Symmetry sectors of the spin-1/2 XXZ model on a pentagon

The bonds ⟨ij⟩ are 1–2, 1–5, 2–3, 3–4, 4–5. H = Σ J [SᵢˣSⱼˣ + SᵢʸSⱼʸ + Δ SᵢᶻSⱼᶻ], in the sector whose total Sᶻ is N below its maximum. Enclose the lowest eigenvalue E₀, and find its symmetry, for
  (a) N = 2; J = 4; Δ = 1
  (b) N = 2; J = 4; Δ = 0

(a) Split the 10 states by their sign under the site swap (1 2)(3 5). In a sector, the amplitudes of a few configurations fix the rest, and each row below gives Hψ at one of them.

Sector (+), on ↓↓↑↑↑, ↓↑↓↑↑, ↓↑↑↓↑, ↓↑↑↑↓, ↑↑↓↓↑, ↑↑↓↑↓: [[1, 4, 0, 0, 0, 0], [2, −3, 2, 2, 0, 2], [0, 2, −1, 2, 2, 0], [0, 2, 2, 1, 0, 0], [0, 0, 2, 0, 1, 2], [0, 4, 0, 0, 4, −3]]. Its characteristic polynomial is x⁶ + 4x⁵ − 43x⁴ − 88x³ + 355x² + 340x − 825 = (x − 5)(x + 3)(x² + 6x − 11)(x² − 5). The factor x² + 6x − 11 first vanishes at −3 − 2√5 ≈ −7.47 and x² − 5 first vanishes at −√5 ≈ −2.24. The lowest root is −3 − 2√5 ≈ −7.4721.

Sector (−), on ↓↑↓↑↑, ↓↑↑↓↑, ↓↑↑↑↓, ↑↑↓↓↑: [[−3, 2, −2, 0], [2, −5, 2, −2], [−2, 2, 1, 0], [0, −2, 0, 1]]. Its polynomial is x⁴ + 6x³ − 16x² − 30x + 55 = (x² + 6x − 11)(x² − 5). The factor x² + 6x − 11 first vanishes at −3 − 2√5 ≈ −7.47 and x² − 5 first vanishes at −√5 ≈ −2.24. The lowest root is −3 − 2√5 ≈ −7.4721.

So E₀ = −3 − 2√5 ≈ −7.4721, in sectors (+) and (−).

(b) Split the 10 states by their sign under the site swap (1 2)(3 5).

Sector (+), on ↓↓↑↑↑, ↓↑↓↑↑, ↓↑↑↓↑, ↓↑↑↑↓, ↑↑↓↓↑, ↑↑↓↑↓: [[0, 4, 0, 0, 0, 0], [2, 0, 2, 2, 0, 2], [0, 2, 2, 2, 2, 0], [0, 2, 2, 0, 0, 0], [0, 0, 2, 0, 0, 2], [0, 4, 0, 0, 4, 0]]. Its polynomial is x⁶ − 2x⁵ − 40x⁴ + 40x³ + 240x² − 192x − 256 = (x − 2)²(x² − 4x − 16)(x² + 6x + 4). The factor x² + 6x + 4 first vanishes at −3 − √5 ≈ −5.24 and x² − 4x − 16 first vanishes at 2 − 2√5 ≈ −2.47. The lowest root is −3 − √5 ≈ −5.2361.

Sector (−), on ↓↑↓↑↑, ↓↑↑↓↑, ↓↑↑↑↓, ↑↑↓↓↑: [[0, 2, −2, 0], [2, −2, 2, −2], [−2, 2, 0, 0], [0, −2, 0, 0]]. Its polynomial is x⁴ + 2x³ − 16x² + 8x + 16 = (x − 2)²(x² + 6x + 4). The lowest root is −3 − √5 ≈ −5.2361.

So E₀ = −3 − √5 ≈ −5.2361, in sectors (+) and (−).